Band minimum with Rashba spin–orbit coupling, in an oblique lattice with plane group p1

A spin-½ particle in the infinite plane has H = p² + 0.3 p₁σy − 0.3 p₂σx + V, where p₁ and p₂ are the components of −i∇ along ∇x and across it (on the side of ∇y), and

V = 0.2 C₁ + 0.2 C₂ − 0.2 C₃
C₁ = cos x
C₂ = cos y
C₃ = sin(x − y)

The coordinates are the phases bᵢ·r of the cell's reciprocal basis, so ∇² = ∂x² + 0.5∂x∂y + 1.5∂y², with energies in units of ħ²b₁²/2m. Reciprocal vectors G = (h, j) have integer entries, and |G|² = h² + 0.5hj + 1.5j². Bound its least energy E₁ over all Bloch vectors. Γ is the point k = 0.

Bounds are rounded outwards (lower ones down, upper ones up), and squared distances are rounded up. Percentages come from the printed numbers.

Term by term V ≥ −(0.2×1 + 0.2×1 + 0.2×1) = −0.6, and subdividing the cell proves V ≥ v = −0.52. First bound E₀, the least energy of p² + V, whose eigenfunction is positive and so fully symmetric.

function | t = p² | mean square
f₁ = 1 | 0 | 1
f₂ = cos x | 1 | 1/2
f₃ = cos y | 1.5 | 1/2
f₄ = sin y | 1.5 | 1/2
f₅ = cos(x − y) | 2 | 1/2
f₆ = sin(x − y) | 2 | 1/2
f₇ = cos(x + y) | 3 | 1/2
f₈ = cos 2x | 4 | 1/2
f₉ = sin(2x − y) | 4.5 | 1/2

C₁f₁ = f₂
C₂f₁ = f₃
C₃f₁ = f₆
Vf₁ = 0.2 f₂ + 0.2 f₃ − 0.2 f₆
C₁f₂ = (1/2) f₁ + (1/2) f₈
C₂f₂ = (1/2) f₅ + (1/2) f₇
C₃f₂ = −(1/2) f₄ + (1/2) f₉
Vf₂ = 0.1 f₁ + 0.1 f₄ + 0.1 f₅ + 0.1 f₇ + 0.1 f₈ − 0.1 f₉

Orthogonal to f₁ and f₂, p² + V ≥ t + v ≥ 1 − 0.52 = 0.48. So E = −0.052 is a lower bound if the Schur complement of p² + V − E on f₁ and f₂ is nonnegative. Each other function lowers that by at most the product of its couplings over t + v − E, which leaves [[a, b], [b, c]], with
a = 0.052 − 0.02/1.032 − 0.02/1.532 ≥ 0.0195
c = 0.526 − 0.005/1.032 − 0.005/1.532 − 0.005/2.532 − 0.005/3.532 − 0.005/4.032 ≥ 0.5132
b = 0.1
As a > 0 and ac ≥ b², E₀ ≥ −0.052. From above, f₁ + u f₂ has energy (0.2 u + 0.5 u²)/(1 + 0.5 u²), and u = −0.2 gives E₀ ≤ −0.019. More functions give −0.04311 ≤ E₀ ≤ −0.04310.

Without V the least energy is min [p² − 0.3 |p|] = −0.0225, so E₁ ≥ −0.5425. Multiplying the minimizing spinor plane wave by that eigenfunction gives E₁ ≤ E₀ − 0.0225 ≤ −0.0656. Completing squares, H = (p₁ + 0.15σy)² + (p₂ − 0.15σx)² − 0.045 + V. A gauge field, even a matrix one, can't bring the kinetic energy below that of the spinor's modulus, so this diamagnetic inequality gives E₁ ≥ E₀ − 0.045 ≥ −0.0882. Or give a share s of p² to the spin terms and the rest to V, and add the two parts' least energies. These rows include the best of s = 0.1, 0.2, …, 0.9:

s | spin part ≥ | lattice part ≥ | E₁ ≥
0.2 | −0.1125 | −0.0538 | −0.1663
0.4 | −0.0563 | −0.0711 | −0.1274
0.6 | −0.0375 | −0.1041 | −0.1416

The equal energies at ±k (time reversal) leave 1/2 of the zone, a polygon with corners (3/23, −12/23), (−3/23, 12/23), (14/23, −10/23), (9/23, 10/23) and (9/23, −13/23). Keep 78 spinor waves, and use H ≥ p² − 0.3 |p| − 0.52 on the rest, with |p| ≥ |G| − max |k|, in a Schur complement at energy 0.6, to get a lower matrix. Cut the domain into cells, and let μ be the lower matrix's least eigenvalue at k, which is at most the lowest band there. For any point c, μ − |k − c|² is concave in k, so its least value at the corners bounds the whole cell. With rounded entries, eight triangles give E₁ ≥ −0.0925:

corners | μ there | c | squared distance to c | least difference
(0, 0), (−3/23, 12/23), (9/23, 10/23) | −0.0463, 0.1215, 0.1713 | (0.08, 0.15) | 0.0462, 0.2125, 0.2629 | −0.0925
(3/23, −12/23), (0, 0), (6/23, −1/23) | 0.1215, −0.0463, −0.0567 | (0.15, −0.15) | 0.2114, 0.0450, 0.0353 | −0.0920
(3/23, −12/23), (14/23, −10/23), (6/23, −1/23) | 0.1215, 0.1713, −0.0567 | (0.23, −0.17) | 0.2131, 0.1985, 0.0270 | −0.0916
(3/23, −12/23), (14/23, −10/23), (9/23, −13/23) | 0.1215, 0.1713, 0.1713 | (0.32, −0.49) | 0.0405, 0.0959, 0.0109 | 0.0754
(6/23, −1/23), (0, 0), (9/46, 5/23) | −0.0567, −0.0463, −0.0271 | (0.15, 0.05) | 0.0203, 0.0300, 0.0480 | −0.0770
(6/23, −1/23), (9/46, 5/23), (9/23, 10/23) | −0.0567, −0.0271, 0.1713 | (0.29, 0.06) | 0.0185, 0.0387, 0.2400 | −0.0752
(6/23, −1/23), (1/2, 0), (9/23, 10/23) | −0.0567, 0.0380, 0.1713 | (0.29, 0.06) | 0.0185, 0.0432, 0.2400 | −0.0752
(6/23, −1/23), (14/23, −10/23), (1/2, 0) | −0.0567, 0.1713, 0.0380 | (0.29, −0.08) | 0.0024, 0.2339, 0.0621 | −0.0626

Ritz's value at about (−0.023, 0.125), found by the bisection below, gives E₁ ≤ −0.067494. The slack is the distance to the best upper bound, as a share of E₀ − E₁ ≈ 0.0244. Now bisect the worst cell repeatedly, each half keeping its parent's bound if that is better. Here the corner values and distances aren't rounded.

method | E₁ ≥ | slack | time
diamagnetic | −0.0882 | 85% | –
sharing, s = 0.4 | −0.1274 | 246% | –
three triangles | −0.2763 | 856% | 12 ms
eight triangles | −0.0921 | 101% | 45 ms
30 triangles | −0.0711 | 15% | 0.2 s
120 triangles | −0.067585 | 0.37% | 0.8 s
500 triangles | −0.067495 | 0.0041% | 3.3 s

So −0.067495 ≤ E₁ ≤ −0.067494. At Γ the band is at least −0.0463, so the minimum isn't there. The spin terms gain between 1.08 and 1.09 times what they do without V. At other couplings:

spin–orbit terms times | E₀ − E₁ | without V | a near-best k
0.5 | [0.0060, 0.0062] | 0.0056 | (0.02, −0.06)
1 | [0.0243, 0.0244] | 0.0225 | (−0.02, 0.12)
1.5 | [0.0549, 0.0552] | 0.0506 | (0.02, 0.18)